Bounds on the magnetization curve of the spin-1 Heisenberg antiferromagnet on the bilayer breathing kagome lattice, J = (2/3, 1, 1/4)

Spins 1 sit on the infinite bilayer breathing kagome lattice. Its 2D cell has six sites (A1 to A6), and A2(1,−1) is A2 shifted by (1,−1) cells. Each cell's 15 bonds form three symmetry classes:
class 1, J₁ = 2/3: A1–A2, A1–A3, A2–A3, A4–A5, A4–A6, A5–A6 (in a layer, making triangles)
class 2, J₂ = 1: A1–A2(1,−1), A1–A3(0,−1), A2–A3(−1,0), A4–A5(0,−1), A4–A6(1,−1), A5–A6(1,0) (in a layer, making triangles)
class 3, J₃ = 1/4: A1–A4, A2–A6, A3–A5 (rungs, making dimers)
H = Σ J Sᵢ·Sⱼ − h Σ Sᶻᵢ counts each bond once, with ħ = 1. Bound the ground-state energy per site e at every h ≥ 0, and the field h* at which all spins become polarized.

Decimal bounds and ranges are rounded outwards (lower ends down, upper ends up). Gaps come from the rounded bounds.

Let c₁, c₂, c₃ be the mean of ⟨S·S⟩ over each class, and m that of ⟨Sᶻ⟩. Then e = (2/3)c₁ + c₂ + (1/8)c₃ − hm. A piece with total spin T has Tᶻ ≤ T, so any rising line under its levels, plotted against T, is an operator inequality in Tᶻ. Averaged over the piece's symmetry copies, it holds for these means in any state. S₁, S₂, … are a piece's spins as listed, and a sum of spins shares its letter with its quantum number.

The bond A1–A2 has levels −2, −1, 1 at T = 0, 1, 2, so c₁ ≥ max[−2, 2m − 2, 4m − 3].
The bond A1–A2(1,−1) likewise gives c₂ ≥ max[−2, 2m − 2, 4m − 3].
The bond A1–A4 likewise gives c₃ ≥ max[−2, 2m − 2, 4m − 3].
(a) On the triangle {A1, A3(0,−1), A2(1,−1)}, T = S₁+S₂+S₃ gives S₁·S₂ + S₁·S₃ + S₂·S₃ = (1/2)T(T+1) − 3. Its lowest level for each T is −3, −2, 0, 3 at T = 0, 1, 2, 3, and Tᶻ averages to 3m. So
  3c₂ ≥ max[−3, 3m − 3, 6m − 4, 9m − 6].
(b) The triangle {A1, A2, A3} has the levels of (a), and Tᶻ averages to 3m. So
  3c₁ ≥ max[−3, 3m − 3, 6m − 4, 9m − 6].
(c) On the bow tie {A1, A2, A3, A3(0,−1), A2(1,−1)}, K = S₂+S₃, L = S₄+S₅, M = K+L and T = S₁+M give 2S₁·M + S₄·S₅ + S₂·S₃ = T(T+1) − M(M+1) + (1/2)L(L+1) + (1/2)K(K+1) − 6. Its lowest level for each T is −7, −8, −8, −8, 0, 10 at T = 0, 1, 2, 3, 4, 5, and Tᶻ averages to 5m. So
  5c₁ + 5c₂ ≥ max[−8, 40m − 32, 50m − 40].

Minimizing e under these, with c₁ ≤ 1, c₂ ≤ 1, c₃ ≤ 1 and |m| ≤ 1, gives a broken line:
h | optimal c₁, c₂, c₃ | optimal m | e ≥
0 to 7/12 | −3/5, −1, −2 | 0 | −33/20
7/12 to 23/12 | −4/5, −4/5, −8/5 | 1/5 | −23/15 − (1/5)h
23/12 to 43/12 | −2/3, −2/3, −4/3 | 1/3 | −23/18 − (1/3)h
43/12 to 23/6 | −1/3, −1/3, −1 | 1/2 | −49/72 − (1/2)h
23/6 to 11/2 | 0, 0, −1/3 | 2/3 | −1/24 − (2/3)h
above 11/2 | 1, 1, 1 | 1 | 43/24 − h
As e is concave in h, and its slope is at least −1, only the corners need proof, each by a positive combination of the inequalities. For example:
  h = 0: e = (1/8)c₃ + (1/3)c₂ + (2/3)(c₁ + c₂) ≥ −1/4 − 1/3 − 16/15 = −33/20
  h = 43/12: e = (1/8)(c₃ − 2m) + (c₂ − 2m) + (2/3)(c₁ − 2m) ≥ −1/4 − 4/3 − 8/9 = −89/36
  h = 11/2: e = (1/8)(c₃ − 4m) + (c₂ − 3m) + (2/3)(c₁ − 3m) ≥ −3/8 − 2 − 4/3 = −89/24

Trial states give upper bounds. In the cone state the spins have azimuth 0° at A1, 120° at A2, 240° at A3, 180° at A4, 60° at A5, 300° at A6 in every cell, and one polar angle θ. So e ≤ −(23/24) sin²θ + (43/24) cos²θ − h cos θ, which is least at cos θ = (2/11)h, up to 1.
State 1 has each class-2 triangle at its lowest level with T = Tᶻ = 0: c₁ = 0, c₂ = −1, c₃ = 0 and m = 0, so e ≤ −1.
State 2 has all spins up: c₁ = 1, c₂ = 1, c₃ = 1 and m = 1, so e ≤ 43/24 − h.

The pieces are added one at a time below. Gaps are relative to 1.000, the size of the trial energy at h = 0. The last column is what the inequalities allow once e is at most the trial energy, before that is rounded.
h | e ≥ from bonds | with (a) | with (b) | with (c) | e ≤ | gap | m over its saturated value
0 | −3.584 | −2.584 | −1.917 | −1.650 | −1.000 (state 1) | 65% | ≤ 0.42
1 | −3.584 | −2.584 | −1.917 | −1.734 | −1.049 (cone) | 69% | ≤ 0.55
2 | −3.584 | −2.584 | −1.945 | −1.945 | −1.321 (cone) | 62% | ≤ 0.69
3 | −3.584 | −2.723 | −2.278 | −2.278 | −1.776 (cone) | 50% | 0.05 to 0.78
4 | −3.792 | −3.125 | −2.709 | −2.709 | −2.412 (cone) | 30% | 0.23 to 0.87
5 | −4.292 | −3.625 | −3.375 | −3.375 | −3.231 (cone) | 14% | 0.54 to 0.96

Above h = 11/2 the lower bound equals the polarized state's energy, so h* ≤ 11/2 = 5.5. The cone is lower than that state up to h = 11/2. So h* = 11/2 exactly.